A quadrilateral in the magnetic field B = 3

The vertices are (0, 0), (1, 0), (6, 2) and (4, 4). Bound the lowest eigenvalue λ₁ of the continuum (−i∇ − A)², with curl A = B and hard walls.

Bounds, including that on |A|, are rounded outwards (lower ones down, upper ones up). Percentages come from the printed bounds.

The flux is 3×9/2π = 4.30 quanta. Take A = B(0.2x − 0.6y + 0.5, 0.4x − 0.2y − 1).

corner | A/B | squared
(0, 0) | (0.5, −1) | 1.25
(1, 0) | (0.7, −0.6) | 0.85
(6, 2) | (0.5, 1) | 1.25
(4, 4) | (−1.1, −0.2) | 1.25

So |A| ≤ 1.12B, and by the triangle inequality no √λₙ moves faster than 1.12 per unit of B. If the bound so carried for level n exceeds Ritz value n − 1, Lehmann–Goerisch restores tight lower bounds below n. Each step thus spends at least one level. At B = 0, where Lehmann–Goerisch starts the chain from Liu's bound on a higher level, 3.1444 ≤ λ₁ ≤ 3.1445. Each row carries one bound to the next field, checks it against the Ritz value below it, and encloses λ₁ there.

at the old B | new B | carried bound | Ritz | λ₁
λ₃₅ ≥ 61.28 | 0.02 | (√61.28 − 0.0224)² ≥ 60.92 | λ₃₄ ≤ 58.47 | 3.144 to 3.145
λ₃₂ ≥ 56.19 | 0.04 | (√56.19 − 0.0224)² ≥ 55.85 | λ₃₁ ≤ 54.34 | 3.144 to 3.145
λ₃₀ ≥ 52.92 | 0.08 | (√52.92 − 0.0448)² ≥ 52.27 | λ₂₉ ≤ 50.58 | 3.145 to 3.146
λ₂₉ ≥ 50.12 | 0.1 | (√50.12 − 0.0224)² ≥ 49.80 | λ₂₈ ≤ 48.94 | 3.145 to 3.146
λ₂₇ ≥ 47.86 | 0.12 | (√47.86 − 0.0224)² ≥ 47.55 | λ₂₆ ≤ 46.42 | 3.145 to 3.146
λ₂₆ ≥ 46.04 | 0.14 | (√46.04 − 0.0224)² ≥ 45.73 | λ₂₅ ≤ 44.97 | 3.146 to 3.147
λ₂₅ ≥ 44.64 | 0.18 | (√44.64 − 0.0448)² ≥ 44.04 | λ₂₄ ≤ 43.24 | 3.147 to 3.148
λ₂₄ ≥ 42.88 | 0.2 | (√42.88 − 0.0224)² ≥ 42.58 | λ₂₃ ≤ 41.85 | 3.148 to 3.149
λ₂₃ ≥ 41.57 | 0.28 | (√41.57 − 0.0896)² ≥ 40.42 | λ₂₂ ≤ 39.81 | 3.152 to 3.153
λ₂₁ ≥ 38.96 | 0.42 | (√38.96 − 0.1568)² ≥ 37.02 | λ₂₀ ≤ 36.62 | 3.162 to 3.163
λ₂₀ ≥ 36.38 | 0.46 | (√36.38 − 0.0448)² ≥ 35.84 | λ₁₉ ≤ 35.31 | 3.165 to 3.166
λ₁₉ ≥ 35.12 | 0.58 | (√35.12 − 0.1344)² ≥ 33.54 | λ₁₈ ≤ 33.07 | 3.178 to 3.179
λ₁₈ ≥ 32.89 | 0.64 | (√32.89 − 0.0672)² ≥ 32.12 | λ₁₇ ≤ 31.75 | 3.185 to 3.186
λ₁₇ ≥ 31.66 | 0.76 | (√31.66 − 0.1344)² ≥ 30.16 | λ₁₆ ≤ 29.96 | 3.202 to 3.203
λ₁₆ ≥ 29.86 | 0.8 | (√29.86 − 0.0448)² ≥ 29.37 | λ₁₅ ≤ 29.19 | 3.208 to 3.209
λ₁₅ ≥ 29.00 | 0.94 | (√29.00 − 0.1568)² ≥ 27.33 | λ₁₄ ≤ 27.03 | 3.232 to 3.233
λ₁₄ ≥ 26.93 | 1.06 | (√26.93 − 0.1344)² ≥ 25.55 | λ₁₃ ≤ 25.35 | 3.256 to 3.257
λ₁₃ ≥ 25.29 | 1.2 | (√25.29 − 0.1568)² ≥ 23.73 | λ₁₂ ≤ 23.59 | 3.287 to 3.288
λ₁₂ ≥ 23.49 | 1.36 | (√23.49 − 0.1792)² ≥ 21.78 | λ₁₁ ≤ 21.65 | 3.328 to 3.329
λ₁₁ ≥ 21.56 | 1.46 | (√21.56 − 0.112)² ≥ 20.53 | λ₁₀ ≤ 20.28 | 3.356 to 3.357
λ₁₀ ≥ 20.25 | 1.62 | (√20.25 − 0.1792)² ≥ 18.66 | λ₉ ≤ 18.42 | 3.404 to 3.405
λ₉ ≥ 18.39 | 1.76 | (√18.39 − 0.1568)² ≥ 17.06 | λ₈ ≤ 16.98 | 3.450 to 3.451
λ₈ ≥ 16.95 | 1.96 | (√16.95 − 0.224)² ≥ 15.15 | λ₇ ≤ 15.06 | 3.522 to 3.523
λ₇ ≥ 15.02 | 2.18 | (√15.02 − 0.2464)² ≥ 13.17 | λ₆ ≤ 13.02 | 3.610 to 3.611
λ₆ ≥ 13.00 | 2.34 | (√13.00 − 0.1792)² ≥ 11.73 | λ₅ ≤ 11.62 | 3.679 to 3.680
λ₅ ≥ 11.61 | 2.58 | (√11.61 − 0.2688)² ≥ 9.850 | λ₄ ≤ 9.690 | 3.791 to 3.792
λ₄ ≥ 9.686 | 2.9 | (√9.686 − 0.3584)² ≥ 7.583 | λ₃ ≤ 7.448 | 3.954 to 3.955
λ₃ ≥ 7.446 | 3 | (√7.446 − 0.112)² ≥ 6.847 | λ₂ ≤ 5.553 | 4.00924 to 4.00925

After 28 steps with 786 quintic functions (16 s), 4.00924 ≤ λ₁ ≤ 4.00925, a width of 0.0012% of the magnetic shift, which is about 4.00925 − 3.1444 = 0.86485. Also 5.552 ≤ λ₂ ≤ 5.553. The Landau bound λ₁ ≥ B reaches 75% of λ₁, and the diamagnetic bound, which is the field-free 3.1444, reaches 78%. Uncertified, the field-free state has the position covariance C ≈ [0.336, 0.111; 0.111, 0.214], so its shift B² det C/tr C ≈ 0.975 in the best linear gauge is 1.13 times the true one.